Building a superpotential for a charge with two screening lengths, one function at a time

In the continuum in three dimensions, H = −½∇² + V(r) in atomic units, with V(r) = −(4e^(−r) + 10e^(−10r))/r. Bound the lowest level E with ℓ = 0 by factorizing H. Errors are relative to the binding energy.

Bounds are rounded outwards (lower ones down, upper ones up). Errors come from the printed numbers, unless stated otherwise.

For ℓ = 0 and any φ(r), let A = d/dr − 1/r + φ. On reduced radial functions H = ½A†A + L, where L = V + ½(φ′ + 2φ/r − φ²), so E ≥ inf L (Barta), as A†A ≥ 0. If the solution of Au = 0 has a finite norm and energy, it gives the upper bound ⟨L⟩. Maximizing inf L is a convex problem. Of 27 candidate terms, each step adds the one that does best and can be rounded and proved in interval arithmetic, with near ties going to the shorter formula. A few of the others, picked by rank, are compared with it, using unrounded and uncertified optima. The tables give each step's bounds, L at a few radii, and the time to round and prove the lower bound. Errors are measured from the middle of the node count's interval.

1. Alone, 1/(0.5 + r) leaves an error of 7.4%. Using e^(−2r) instead would make it 1.7 times as large, and using 1/√r instead would make it 23 times as large. With φ = 7.1/(0.5 + r), L = 7.1/(r(0.5 + r)) − 28.755/(0.5 + r)² − 4e^(−r)/r − 10e^(−10r)/r ≥ −34.8, tightest at r ≈ 0.075. Here u = r (0.5 + r)^(−7.1).
2. Adding e^(−2r) removes 86% of the error. That gain would be 82% as large with r/√(0.25 + r²), 66% with r e^(−2r) and under 1% with 1/r. With φ = 16.4/(0.5 + r) − 18.67e^(−2r), L = 16.4/(r(0.5 + r)) − 142.68/(0.5 + r)² − 4e^(−r)/r − 18.67e^(−2r)/r + 18.67e^(−2r) + 306.188e^(−2r)/(0.5 + r) − 174.28445e^(−4r) − 10e^(−10r)/r ≥ −32.72, tightest at r ≈ 0.064 and 0.46. Here u = r (0.5 + r)^(−16.4) exp(−9.335e^(−2r)).
3. Adding r/√(0.01 + r²) removes 94% of the error. That gain would be 98% as large with 1/(0.1 + r), 85% with r/(0.04 + r²) and under 1% with 1/r. With φ = 15.6/(0.5 + r) − 17.177e^(−2r) + 0.1485r/√(0.01 + r²), φ′ = −62.4/(1 + 2r)² + 34.354e^(−2r) + 1.485/(1 + 100r²)^(3/2) and L ≥ −32.411, tightest at r ≈ 0.044 and 0.18.
4. Adding 1/(0.05 + r) removes 69% of the error. That gain would be 99% as large with r/(0.0025 + r²). With φ = 15.7/(0.5 + r) − 17.3203e^(−2r) + 0.1131r/√(0.01 + r²) − 0.00398/(0.05 + r), φ′ = −62.8/(1 + 2r)² + 34.6406e^(−2r) + 1.131/(1 + 100r²)^(3/2) + 1.592/(1 + 20r)² and L ≥ −32.3977, tightest at r ≈ 0.039, 0.096 and 0.24.

A validated node count gives −32.3916127 < E < −32.3916126.
step | lower | error | upper | error | L(0.01) | L(0.056) | L(0.12) | L(0.21) | L(0.4) | time
1 | −34.8 | 7.4% | −32.12 | 0.84% | −19.3 | −34.5 | −34.0 | −30.7 | −22.9 | 10 ms
2 | −32.72 | 1.0% | −32.39124 | 0.0012% | −24.43 | −32.70 | −32.48 | −32.35 | −32.66 | 30 ms
3 | −32.411 | 0.060% | −32.391556 | 0.00017% | −31.417 | −32.406 | −32.409 | −32.410 | −32.286 | 70 ms
4 | −32.3977 | 0.019% | −32.391566 | 0.00014% | −32.3183 | −32.3963 | −32.3968 | −32.3964 | −32.3013 | 0.1 s

Refitting without one term multiplies the final unrounded error by 270 (1/(0.5 + r)), 170 (e^(−2r)), 15 (r/√(0.01 + r²)) and 3.2 (1/(0.05 + r)). At step 3 the dual optimum (uncertified), the lowest-energy distribution that these terms can't rule out, puts probabilities 0.3564 and 0.6436 at r ≈ 0.04344 and 0.1826. Its ⟨r⟩ ≈ 0.133 and ⟨V⟩ ≈ −102 compare with the true 0.133 and −102.